The mixture A₂B₂C in a three-dimensional trap, with Gaussian forces

Two bosons A of mass 6, two bosons B of mass 4 and one particle C of mass 3 move in ℝ³, each with p²/2m + ½mx² (ħ = ω = 1). A pair at distance r has V = 0.5 exp(−r²) for AA, V = 0.5 exp(−r²) for AB, V = 0.5 exp(−r²) for AC, V = −exp(−r²) for BB and V = −2 exp(−r²) for BC. E is the ground-state energy.

Bounds, including those on the pairs' levels, are rounded outwards (lower ones down, upper ones up). The gap and percentages come from the printed numbers.

The total mass is 12 + 8 + 3 = 23. Post's identity makes H − 3/2 a sum of pair terms ½wp² + ½kr² + V, with k = mm′/23 and w = (m + m′)²/(23mm′). Bazley's projection certifies their levels.
pair | number | k | w | √(wk) | first order | level ≥
AA | 1 | 36/23 | 4/23 | 0.5217 | 0.7826 + 0.3248 | 1.0967
AB | 4 | 24/23 | 25/138 | 0.4348 | 0.6522 + 0.2965 | 0.9337
AC | 2 | 18/23 | 9/46 | 0.3913 | 0.5870 + 0.2722 | 0.8409
BB | 1 | 16/23 | 4/23 | 0.3478 | 0.5217 − 0.5443 | −0.0864
BC | 2 | 12/23 | 49/276 | 0.3043 | 0.4565 − 1.0039 | −0.8035
So E ≥ 1.5 + 1.0967 + 4 × 0.9337 + 2 × 0.8409 − 0.0864 − 2 × 0.8035 = 6.3199.

The internal kinetic energy of A₂ and B₂ can be reshared, since any normalized mix of pᵢ − P/N, pⱼ − P′/N′ and two species' relative momentum is conjugate to r, with P and P′ their total momenta. A share s from N bosons of total mass M gives like pairs w = 4s/M, and n unlike pairs √w = Σ√(s(N − 1)²/Mn) + √((M + M′)²/23MM′n). A gives 0.56 (was 12/23) to AA, 0.32 (was 8/23) to AB and 0.12 (was 3/23) to AC; B gives 0.19 (was 12/23) to AB, 0.45 (was 8/23) to BB and 0.36 (was 3/23) to BC (0.53 s to optimize).
pair | w, rounded down | √(wk) | first order | level ≥
AA | 0.56 × 1/3 ≥ 0.18666 | 0.5405 | 0.8108 + 0.3204 | 1.1206
AB | [√(0.32 × 1/48) + √(0.19 × 1/32) + √(25/552)]² ≥ 0.13802 | 0.3795 | 0.5693 + 0.3140 | 0.8672
AC | [√(0.12 × 1/24) + √(25/184)]² ≥ 0.19299 | 0.3886 | 0.5829 + 0.2731 | 0.8377
BB | 0.45 × 1/2 ≥ 0.22500 | 0.3956 | 0.5934 − 0.5090 | 0.0234
BC | [√(0.36 × 1/16) + √(121/1104)]² ≥ 0.23141 | 0.34747 | 0.5212 − 0.9301 | −0.6574
Now E ≥ 1.5 + 1.1206 + 4 × 0.8672 + 2 × 0.8377 + 0.0234 − 2 × 0.6574 = 6.4734.

From above take exp(−½Σar²), with a = 1.3 for AA, 0.82 for AB, 0.58 for AC, 1.2 for BB and 1.2 for BC. A pair has ⟨r²⟩ = (3/2)R and ⟨exp(−r²)⟩ = (1 + R)^(−3/2), where R is its resistance in a network of conductances a. Modes within A have stiffness 2 × 1.3 + 2 × 0.82 + 1 × 0.58 = 4.82 and within B have stiffness 2 × 0.82 + 2 × 1.2 + 1 × 1.2 = 5.24. Energies are rounded up.
pair | R | (3/4)a(1/m + 1/m′) | (3/4)kR | ⟨V⟩ | all such pairs
AA | 2/4.82 ≈ 0.41494 | 0.3250 | 0.4872 | 0.2971 | 1.1093
AB | (1/2)/4.82 + (1/2)/5.24 + 1/4.062 ≈ 0.44534 | 0.2563 | 0.3486 | 0.2878 | 3.5708
AC | (1/2)/4.82 + 1/2.546 ≈ 0.4965 | 0.2175 | 0.2915 | 0.2732 | 1.5644
BB | 2/5.24 ≈ 0.3817 | 0.4500 | 0.1992 | −0.6157 | 0.0335
BC | (1/2)/5.24 + 1/3.257 ≈ 0.4025 | 0.5250 | 0.1575 | −1.2041 | −1.0432
With the centre of mass, E ≤ 6.7348.

So 6.4734 ≤ E ≤ 6.7348. The gap 0.2614 is 5.2% of the trial state's Σ|⟨V⟩| = 5.02, and resharing closed 37% of Post's. Gaussians of the unrounded widths overshoot the reshared levels by totals of 0.0011 for AA, 0.0066 for AB, 0.0370 for AC, 0.0022 for BB and 0.0841 for BC, leaving 0.1304 for the trial state's extra kinetic energy and rounding. Attraction wins, as E is below the free 7.5.

Changing only AB gives:
V for AB | A's share to AB | Post | reshared | upper
−0.5 exp(−r²) | 0.54 | 3.956 | 4.042 | 4.292
0.25 exp(−r²) | 0.38 | 5.772 | 5.898 | 6.149
exp(−r²) | 0.22 | 7.309 | 7.529 | 7.843